Bazley's bounds for two charged anyons with statistics parameter 1/5 in a trap

Two anyons in a plane gain the phase exp(iπα), α = 1/5, on exchange, and their wavefunction vanishes at contact. They have H = ½(p₁² + p₂² + r₁² + r₂²) + V in oscillator units, with V = 2/r at distance r. E is the lowest level with relative angular momentum −2 + α and an unexcited centre of mass.

Bounds are rounded outwards (lower ones down, upper ones up). Gaps and other percentages come from the printed numbers.

Write the state as f(r) times the free r^(9/5) exp(−r²/4). On f, H = 19/5 + K + V, and means ⟨…⟩ have the weight r^(23/5) exp(−r²/2). Here Krᵏ = k rᵏ − k(k + 18/5) rᵏ⁻², so Kr² = −56/5 + 2r². ⟨Krᵏ⟩ = 0 and ⟨r⟩ = μ = √2 Γ(33/10)/Γ(14/5) ≈ 2.263629 give ⟨r⁻¹⟩ = (5/23)μ, ⟨r²⟩ = 28/5, ⟨r³⟩ = (33/5)μ, ⟨r⁴⟩ = 1064/25 and ⟨r⁵⟩ = (1419/25)μ.

K has eigenfunctions f₀ = 1 and f₁ = 1 − (5/28)r², at 0 and 2, and ⟨f₁²⟩ = ⟨1 − (5/14)r² + (25/784)r⁴⟩ = 1 − 2 + 19/14 = 5/14. If P projects on the first n, Schwarz's inequality gives Bazley's V ≥ P(PV⁻¹P)⁻¹P. K plus this smaller operator is an n × n matrix with all other levels untouched, so its levels are lower bounds. V⁻¹ = r/2 needs
⟨f₀|r|f₀⟩ = ⟨r⟩ = μ
⟨f₀|r|f₁⟩ = ⟨r − (5/28)r³⟩ = μ − (33/28)μ = −(5/28)μ
⟨f₁|r|f₁⟩ = ⟨r − (5/14)r³ + (25/784)r⁵⟩ = μ − (33/14)μ + (1419/784)μ = (355/784)μ.
Normalized, V⁻¹ ≈ [[1.132, −0.3382], [−0.3382, 1.435]], which is inverted before rounding.
n = 1 gives the level 2/(μ) ≈ 0.884 < 2, so E − 19/5 ≥ 0.883.
For n = 2, inverting and adding K gives [[0.9505, 0.2240], [0.2240, 2.7497]], with lowest eigenvalue 1.8501 − √(0.8996² + 0.2240²) ≈ 0.923 < 4, so E − 19/5 ≥ 0.923.

From above, ⟨1/r − (5/28)r⟩ = (5/23)μ − (5/28)μ = (25/644)μ and ⟨1/r − (5/14)r + (25/784)r³⟩ = (5/23)μ − (5/14)μ + (165/784)μ = (1275/18032)μ give the Ritz matrix [[0.984, 0.294], [0.294, 2.896]], with lowest eigenvalue 1.94 − √(0.956² + 0.294²) ≈ 0.940. Here are the bounds on E − 19/5, with gaps relative to V's shift of this level, about 0.936.
n | lower | upper | gap
1 | 0.883 | 0.985 | 11%
2 | 0.923 | 0.940 | 1.8%
4 | 0.9326 | 0.9363 | 0.40%
8 | 0.93501 | 0.93577 | 0.081%
16 | 0.93554 | 0.93570 | 0.017%
32 | 0.935656 | 0.935688 | 0.0034%
The last step divides the gap by 0.017/0.0034 ≈ 5.0 ≈ 2^2.3, and 95% of the rest is the lower bound's, measured from the middle of the final enclosure. Even functions miss the cusp f′(0)/f(0) = 10/23. Inner projections and Rayleigh–Ritz on 4 powers of r, odd ones included (9 ms), give 0.935686286 ≤ E − 19/5 ≤ 0.935686299. Altogether 4.735686286 ≤ E ≤ 4.735686299.